Lehmann's bounds on three ¹A₁′ levels of Be₄¹⁴⁺ (centred triangle, R = 0.8 bohr)

Two electrons move in the continuum around fixed nuclei: Be(2), Be(3) and Be(4) form an equilateral triangle, at a distance R from Be(1) at its centre, where R = 0.8. In atomic units Ĥ = h₁ + h₂ + 1/r₁₂, with h = −∇²/2 − 4/r_Be(1) − 4/r_Be(2) − 4/r_Be(3) − 4/r_Be(4). Energies omit the nuclear repulsion, 3·16/0.8 + 3·16/1.3856 ≈ 94.64. The point group is D3h, with Be(1) at (0, 0, 0), Be(2) at (0.80, 0, 0), Be(3) at (−0.40, 0.69, 0) and Be(4) at (−0.40, −0.69, 0). In the sector ¹A₁′ (totally symmetric), the levels are E₀ ≤ E₁ ≤ …, with each multiplet counted once. Enclose the lowest few together.

Energy bounds are rounded outwards (lower ones and ρ down, upper ones up), and certified gaps are rounded up. Heights above E₀ and their percentages come from the printed bounds.

The states of h below −9.1 are counted by the eigenvalues above 1 of its Birman–Schwinger kernel. Expanding that in 1540 Sturmians, with a bound on the rest, shows that eigenvalue number 13 is at most 0.971, so there are only 12: 3×a₁′ + 3×e′ + a₂″ + e″. Gaussian orbitals |i⟩ approximate those, and a₂″ + a₁′ + 2×e′ + e″ more, marked °, allow for correlation. Bounds on their residuals prove h ≥ Σ eᵢ|i⟩⟨i| − 9.1(1 − P), where P projects on all 20. These are the main ones used below, with their radius about the centre of charge, their mean inverse distance from each kind of centre (which shows where they sit) and their e:

orbital | √⟨r²⟩ | ⟨1/r_Be(1)⟩ | ⟨1/r_Be(2)⟩ | e
1a₁′ | 0.465 | 3.76 | 1.34 | −23.284
1e′ | 0.816 | 1.40 | 1.87 | −18.854
2a₁′ | 0.828 | 2.13 | 1.82 | −17.095
2e′ | 0.88 | 1.42 | 1.21 | −12.352
3a₁′ | 1.0 | 1.31 | 1.01 | −10.642
4a₁′° | 0.89 | 3.35 | 1.29 | −7.410

Without repulsion a configuration has its bare energy, the sum of its e. A state with an electron outside P is only known to lie above −23.284 − 9.1 = −32.384, a ceiling on every bound from these orbitals. Bazley's projection restores part of the repulsion: by Cauchy–Schwarz, 1/r₁₂ is at least the operator that is (Q r₁₂ Q)⁻¹ on a set Q of configurations and 0 elsewhere, so that replacement lowers every level.

Alone in Q, a configuration is lifted by 1/⟨r₁₂⟩, which is less than its true ⟨1/r₁₂⟩, while the others stay at their bare energies. The lowest few are:

sector | configuration | bare | ⟨r₁₂⟩ | bare + 1/⟨r₁₂⟩ | ⟨1/r₁₂⟩
¹A₁′ | (1a₁′)² | −23.284 − 23.284 = −46.568 | 0.5889 | −44.87 | 2.33
¹A₁′ | 1a₁′ 2a₁′ | −23.284 − 17.095 = −40.379 | 0.8394 | −39.19 | 1.86
¹A₁′ | (1e′)² | −18.854 − 18.854 = −37.708 | 0.8124 | −36.48 | 2.00
¹A₁′ | (2a₁′)² | −17.095 − 17.095 = −34.190 | 1.057 | −33.24 | 1.43
¹A₁′ | 1a₁′ 3a₁′ | −23.284 − 10.642 = −33.926 | 1.070 | −32.99 | 1.19
¹A₁′ | 1e′ 2e′ | −18.854 − 12.352 = −31.206 | 1.138 | −30.33 | 1.23
¹A₁′ | 1a₁′ 4a₁′° | −23.284 − 7.410 = −30.694 | 0.8671 | −29.54 | 2.02

That projection supplies a ρ ≤ Eₙ. Take the lowest n Ritz functions ψ of K correlated Gaussians, with upper bounds λ and residuals r = (Ĥ − λ)ψ. If their matrix of (Ĥ − x)(Ĥ − ρ) has k negative eigenvalues, then at least k levels lie between x and ρ, so Eₙ₋ₖ > x. That is Lehmann's bound. Even with half its kinetic energy, h is certified to stay above −35. So with T the electrons' kinetic energy and any s > 0, Ĥ + c ≥ (T + s)/2 for c = 70 + s/2. Dividing the product by Ĥ + c gives a weighted bound, in which (ρ + c)μ takes the place of ‖r‖² when x is near λ, for a certified μ ≥ 2⟨r|(T + s)⁻¹|r⟩. For comparison, "one by one" estimates the gap from applying that to single functions from the top down, each taking as its ρ the better of the result for the level above and Bazley's bound on it.

¹A₁′ has 4·5/2 (a₁′⊗a₁′) + 5·6/2 (e′⊗e′) + 2·3/2 (a₂″⊗a₂″) + 2·3/2 (e″⊗e″) = 31 configurations. With Q made from the lowest orbitals:

orbitals | size of Q | E₀ ≥ | E₁ ≥ | E₂ ≥ | E₃ ≥
1 | 1 | −44.871 | −40.379 | −37.708 | −34.190
3 | 2 | −44.829 | −40.379 | −36.435 | −34.190
4 | 4 | −44.706 | −38.966 | −36.185 | −33.926
5 | 5 | −44.697 | −38.965 | −36.185 | −33.926
8 | 10 | −44.666 | −38.955 | −36.134 | −33.049
12 | 14 | −44.652 | −38.949 | −36.114 | −33.029
14 | 20 | −44.590 | −38.841 | −36.106 | −33.023
20 | 31 | −44.569 | −38.825 | −36.063 | −32.986

Take n = 3, ρ = −32.99, s = 20 and c = 80. In brackets is each Ritz value's gap to its weighted lower bound, with both rounded outwards:

K | λ₀ | λ₁ | λ₂ | seconds
6 | −43.825 (14.555) | −37.906 (9.098) | −34.736 (9.918) | 0.2
12 | −44.274 (1.063) | −38.422 (4.872) | −35.515 (5.211) | 0.5
24 | −44.370 (0.279) | −38.558 (0.620) | −35.777 (1.728) | 1.2
48 | −44.395 (0.045) | −38.585 (0.129) | −35.821 (0.294) | 3.9
96 | −44.3992 (0.0050) | −38.591 (0.015) | −35.828 (0.030) | 15
192 | −44.39969 (0.00047) | −38.5923 (0.0014) | −35.8290 (0.0036) | 58

At K = 192, the certified gaps compare with the estimates from the matrix's diagonal alone:

level | ‖r‖²/(ρ − λ) | unweighted gap | μ(ρ + c)/(ρ − λ) | weighted gap | one by one
E₀ | 3.96/11.40969 ≈ 0.35 | 0.36 | 0.000111·47.01/11.40969 ≈ 0.00046 | 0.00047 | 0.00079
E₁ | 5.80/5.6023 ≈ 1.0 | 1.1 | 0.000155·47.01/5.6023 ≈ 0.0013 | 0.0014 | 0.0025
E₂ | 5.65/2.8390 ≈ 2.0 | 2.0 | 0.000213·47.01/2.8390 ≈ 0.0035 | 0.0036 | 0.0035

level | leading configurations (uncertified) | best enclosure | height above E₀
E₀ | (1a₁′)² 98% | [−44.40016, −44.39969] | —
E₁ | 1a₁′ 2a₁′ 94% | [−38.5937, −38.5923] | [5.80599, 5.80786] (±0.016%)
E₂ | (1e′)² 92% | [−35.8326, −35.8290] | [8.56709, 8.57116] (±0.024%)